CO¹³⁺ at a bond length of 5, lowest δ state: bounding the mean distance from the nucleus of charge 6 from both sides by a moment bootstrap

An electron moves around two fixed nuclei on the z axis: A, of charge 8, at z = −2.5, and B, of charge 6, at z = 2.5. Its distances are a from A and b from B. E is the lowest level with angular momentum 2 about the z axis. In atomic units, without the constant Coulomb energy between A and B,
  H = −∇²/2 + V, with V = −8/a − 6/b.
Take it as known from a trial state that E ≤ −4.73794. The trial state's other means are not bounds, however. The task is to bound the mean distance from the nucleus of charge 6 in the exact state, without a basis set.

The configurations are |a − b| ≤ 5 ≤ a + b. Let c = (a² + b² − 25)/(2ab), the cosine of the angle between the directions to A and B. The lowest state is unique and has no nodes beyond those that its symmetry forces, so it is χ times a function of a and b, where χ = (x + iy)². As ∇²χ = 0, ∇²(χf) = χΔf, where Δf = ∇²f + 2∇χ·∇f/χ. Then
  |∇a|² = 1, |∇b|² = 1, ∇a·∇b = c, Δa = 6/a, Δb = 6/b.
The quantity to bound is the mean of O = b. In the trial state, which comes from a large variational calculation, this mean is about 5.091 (computed).

Let ψ be the lowest state, ⟨X⟩ the mean of X with weight |ψ|², and g = ∇ ln(ψ/χ). For any function f, ⟨f(H − E)⟩ = 0, which after integrating by parts reads
  ⟨f|g|²/2 + f(V − E) − Δf/4⟩ = 0.
For any vector field Y, integrating by parts gives
  ⟨Y·g + div Y/2⟩ = 0,
where div includes the weight |χ|², so that div(h∇v) = ∇h·∇v + hΔv. Here Y and ∇f must stay bounded near the charges, have no jumps, and grow at most like a power, so that no boundary term is left. The bootstrap keeps a few of these identities, forgets that they come from a wave function, and allows any probability distribution of the configuration and of g that satisfies them. The bound is the most extreme mean of any allowed distribution. An identity that this distribution already satisfies can't improve it alone. One that it violates may not either, if other distributions tie with it. To prove a bound, add the identities with multipliers, so that f and Y become sums. Completing the square in g gives
  ⟨f(V − E) − Δf/4 + div Y/2 − |Y|²/(2f)⟩ ≤ 0, provided that f ≥ 0.
As f ≥ 0, this stays true with E raised to −4.73794. Call the function in these brackets U. Then if O + U ≥ C everywhere, ⟨O⟩ ≥ C, and if O − U ≤ C everywhere, ⟨O⟩ ≤ C. “Proved” means that this was verified rigorously for all configurations by Bernstein subdivision. Proved bounds are rounded outwards. Limits are for ε → 0⁺, and a vanishing probability can still add to a mean that is large there. The distributions are rounded, so they meet even the kept identities only to within about 3% of their terms.

Each round scans a list of 27 simple identities (26 for the upper bound) for single additions, taking each f with its matching Y. It also looks for groups, by adding all the identities up to some degree and, if they gain, dropping the least useful in turn. It sets aside additions that gain too little, are numerically doubtful, or would bring more than 6 new identities or 14 in all. Of the rest it keeps the one with the largest estimate of ln(old gap/new gap)/(n + 1), even if another has a better bound. Here n is the number of identities added, and the gap is to the trial state's mean of O. Any other additions shown are picked afterwards, and only if their bounds are worse and don't nearly tie. The tests on the distributions also come afterwards, and play no part in the choice.

First the lower bound. Start with (1), (2) and (3):
  (1) f = 1: ⟨|g|²⟩/2 − 8⟨1/a⟩ − 6⟨1/b⟩ − E = 0.
  (2) Y = ∇a: ⟨∇a·g⟩ + 3⟨1/a⟩ = 0.
  (3) Y = ∇b: ⟨∇b·g⟩ + 3⟨1/b⟩ = 0.
With f = 0.01 and Y = 0.03∇a + 0.07∇b, ⟨O⟩ ≥ 0.3 is proved.

Round 1. Some of the candidate identities:
  (4) f = ab: ⟨ab|g|²⟩/2 − 3⟨a/b⟩/2 − 3⟨b/a⟩/2 − 6⟨a⟩ − 8⟨b⟩ − ⟨c⟩/2 − E⟨ab⟩ = 0.
  (5) Y = ab∇a: ⟨ab∇a·g⟩ + 7⟨b⟩/2 + ⟨ac⟩/2 = 0.
  (6) Y = ab∇b: ⟨ab∇b·g⟩ + 7⟨a⟩/2 + ⟨bc⟩/2 = 0.
  (7) f = a²: ⟨a²|g|²⟩/2 − 7/2 − 6⟨a²/b⟩ − 8⟨a⟩ − E⟨a²⟩ = 0.
  (8) Y = a²∇a: ⟨a²∇a·g⟩ + 4⟨a⟩ = 0.
  (9) f = b: ⟨b|g|²⟩/2 − 3⟨1/b⟩/2 − 6 − 8⟨b/a⟩ − E⟨b⟩ = 0.
  (10) Y = b∇a: ⟨b∇a·g⟩ + 3⟨b/a⟩ + ⟨c⟩/2 = 0.
  (11) Y = b∇b: ⟨b∇b·g⟩ + 7/2 = 0.
  (12) f = a: ⟨a|g|²⟩/2 − 3⟨1/a⟩/2 − 8 − 6⟨a/b⟩ − E⟨a⟩ = 0.
  (13) Y = a∇a: ⟨a∇a·g⟩ + 7/2 = 0.
  (14) Y = a∇b: ⟨a∇b·g⟩ + 3⟨a/b⟩ + ⟨c⟩/2 = 0.
  (15) Y = a²∇b: ⟨a²∇b·g⟩ + 3⟨a²/b⟩ + ⟨ac⟩ = 0.
Adding identities to those kept so far would give (computed):
  (4), (5) and (6): ⟨O⟩ ≥ 0.9
  (9), (10) and (11): ⟨O⟩ ≥ 2.8
  (12), (13) and (14): ⟨O⟩ ≥ 4.2
  (7), (8) and (15): ⟨O⟩ ≥ 4.7
Keep (7), (8) and (15). Leaving one of them out would give, for example (computed):
  (7) and (8) alone: ⟨O⟩ ≥ 1.4
  (7) and (15) alone: ⟨O⟩ ≥ 4.6
With f = 2.72 + 0.044a² and Y = (7.5 − 0.2a²)∇a + (0.44 + 0.3a²)∇b, ⟨O⟩ ≥ 4.72 is proved.
The allowed distribution with the smallest ⟨O⟩ is about this one (computed), which no wave function has:
  probability 0.775 at a = 1.16, b = 4.79 (on the side of A), with g = −2.6∇a − 0.3∇b
  probability 0.16 at a = 0.91, b = 5.91 (on the axis, on the side of A), with g = −2.66∇a − 0.25∇b
  probability 0.065 at a = 5.3, b = 1.44 (on the side of B), with g = −0.48∇a − 2.24∇b

Round 2. Some of the candidate identities, tested on this distribution with E = −4.73794:
  (16) Y = b²∇a: ⟨b²∇a·g⟩ + 3⟨b²/a⟩ + ⟨bc⟩ = 0.
    Here the left side is −62.3 + 64.5 + 0.7 ≈ 2.9.
  (14) as above.
    Here the left side is −1.37 + 1.35 + 0.07 ≈ 0.05.
  (5) as above.
    Here the left side is −14.2 + 16.6 + 0.1 ≈ 2.5.
Adding identities to those kept so far would give (computed):
  (16): ⟨O⟩ ≥ 4.77
  (14): ⟨O⟩ ≥ 4.76
  (5): ⟨O⟩ ≥ 4.85
Keep (5). With f = 2.5 + 0.051a² and Y = (6.7 − 0.2a² + 0.056ab)∇a + (0.44 + 0.3a²)∇b, ⟨O⟩ ≥ 4.83 is proved.
The allowed distribution with the smallest ⟨O⟩ is about this one (computed), which no wave function has:
  probability 0.933 at a = 1.21, b = 4.98 (on the side of A), with g = −2.62∇a − 0.34∇b
  probability 0.04 at a = 4.77, b = 0.87 (on the side of B), with g = −0.651∇a − 1.98∇b
  probability 0.024 at a = 0.33, b = 5.33 (on the axis, on the side of A), with g = −2.7∇a − 0.19∇b
  probability 0.002 at a = 10, b = 15 (on the axis, on the side of A), with g = 0.64∇a − 4.01∇b
  probability 0.001 at a = 11, b = 13 (on the side of A), with g = 1.1∇a − 4.24∇b
  probability 0.15ε² at a = 1/ε, b = 1/ε + 5 (far away, on the axis, on the side of A), with g = 2.82∇a − 5.88∇b

Round 3. Some of the candidate identities, tested on this distribution with E = −4.73794:
  (12) as above.
    Here the left side is 4.62 − 1.28 − 8.00 − 2.70 + 6.44 ≈ −0.92.
  (13) as above.
    Here the left side is −3.18 + 3.50 ≈ 0.32.
  (14) as above.
    Here the left side is −1.18 + 1.35 + 0.06 ≈ 0.23.
  (17) f = a³: ⟨a³|g|²⟩/2 − 6⟨a⟩ − 6⟨a³/b⟩ − 8⟨a²⟩ − E⟨a³⟩ = 0.
    Here the left side tends to +∞.
  (18) Y = a³∇a: ⟨a³∇a·g⟩ + 9⟨a²⟩/2 = 0.
    Here the left side tends to −∞.
  (10) as above.
    Here the left side is −12.9 + 12.7 + 0.06 ≈ −0.1.
  (19) Y = a³∇b: ⟨a³∇b·g⟩ + 3⟨a³/b⟩ + 3⟨a²c⟩/2 = 0.
    Here the left side tends to −∞.
  (11) as above.
    Here the left side is −3.43 + 3.50 ≈ 0.07.
Adding identities to those kept so far would give (computed):
  (12), (13) and (14): ⟨O⟩ ≥ 4.868
  (10): no gain (meaning under about 1% of what is left to gain)
  (11): no gain
  (17), (18) and (19): ⟨O⟩ ≥ 4.926
Keep (17), (18) and (19). Leaving one of them out would give, for example (computed):
  (17) and (18) alone: ⟨O⟩ ≥ 4.921
  (17) and (19) alone: ⟨O⟩ ≥ 4.919
With f = 4.112 − 0.087a² + 0.03a³ and Y = (11.3 + 0.15a² − 0.13ab − 0.08a³)∇a + (0.4 + 0.4a² + 0.01a³)∇b, ⟨O⟩ ≥ 4.921 is proved.

Round 4. Adding identities to those kept so far would give (computed):
  (6): no gain
  (14): ⟨O⟩ ≥ 5.004
  (10): ⟨O⟩ ≥ 4.955
Keep (14). With f = 5.054 − 0.037a² + 0.02a³ and Y = (13.6 + 0.19a² − 0.076ab − 0.09a³)∇a + (0.09 + 0.9a − 0.15a² + 0.1a³)∇b, ⟨O⟩ ≥ 5.001 is proved.

Now the upper bound. Start with (1), (2) and (3).
No bound is found with these alone, so the search first adds (9), (10) and (11).
With f = 0.0001 + 0.8252b and Y = (0.004 + 2.2b)∇a + (0.459 − 0.011b)∇b, ⟨O⟩ ≤ 5.1012 is proved.
The allowed distribution with the largest ⟨O⟩ is about this one (computed), which no wave function has:
  probability 0.836 at a = 2.1, b = 5.4 (on the side of A), with g = −2.67∇a − 0.09∇b
  probability 0.12 at a = 0.24, b = 4.76 (between A and B, on the side of A), with g = −2.67∇a − 0.1∇b
  probability 0.044 at a = 5.63, b = 0.63 (on the axis, on the side of B), with g = −2.67∇a − 0.869∇b

Round 1. Some of the candidate identities, tested on this distribution with E = −4.73794:
  (7) as above.
    Here the left side is 22.2 − 3.5 − 17.4 − 16.3 + 24.1 ≈ 9.1.
  (8) as above.
    Here the left side is −14.9 + 8.1 ≈ −6.8.
  (15) as above.
    Here the left side is −8.97 + 8.69 + 0.88 ≈ 0.60.
  (14) as above.
    Here the left side is −2.73 + 2.17 + 0.12 ≈ −0.44.
  (20) f = b²: ⟨b²|g|²⟩/2 − 7/2 − 8⟨b²/a⟩ − 6⟨b⟩ − E⟨b²⟩ = 0.
    Here the left side is 98 − 4 − 184 − 31 + 128 ≈ 7.
  (16) as above.
    Here the left side is −73.0 + 68.8 + 1.2 ≈ −3.0.
  (21) Y = b²∇b: ⟨b²∇b·g⟩ + 4⟨b⟩ = 0.
    Here the left side is −19.9 + 20.5 ≈ 0.6.
  (13) as above.
    Here the left side is −5.70 + 3.50 ≈ −2.20.
Adding identities to those kept so far would give (computed):
  (7), (8) and (15): ⟨O⟩ ≤ 5.0957
  (14): ⟨O⟩ ≤ 5.1006
  (16), (20) and (21): ⟨O⟩ ≤ 5.0960
  (13): ⟨O⟩ ≤ 5.0998
Keep (7), (8) and (15). Leaving one of them out would give, for example (computed):
  (7) and (8) alone: ⟨O⟩ ≤ 5.0999
  (7) and (15) alone: ⟨O⟩ ≤ 5.0965
With f = 0.002 + 0.9161b and Y = (−0.13 + 2.47b − 0.003a²)∇a + (0.487 + 0.002b + 0.003a²)∇b, ⟨O⟩ ≤ 5.0959 is proved.

Round 2. Adding identities to those kept so far would give (computed):
  (12), (13) and (14): ⟨O⟩ ≤ 5.0929
  (5): no gain
  (21): no gain
  (16): no gain
  (13): no gain
Keep (12), (13) and (14). Leaving one of them out would give, for example (computed):
  (12) and (14) alone: ⟨O⟩ ≤ 5.0954
  (12) and (13) alone: ⟨O⟩ ≤ 5.0956
With f = 0.64055 − 0.139a + 1.12812b + 0.0022a² and Y = (1.192 − 0.38a + 3.098b)∇a + (0.68286 + 0.08a + 0.0041b − 0.0066a²)∇b, ⟨O⟩ ≤ 5.093 is proved.
One more round was tried, but did not end in a better proved bound.

Together, 5.001 ≤ ⟨O⟩ ≤ 5.093.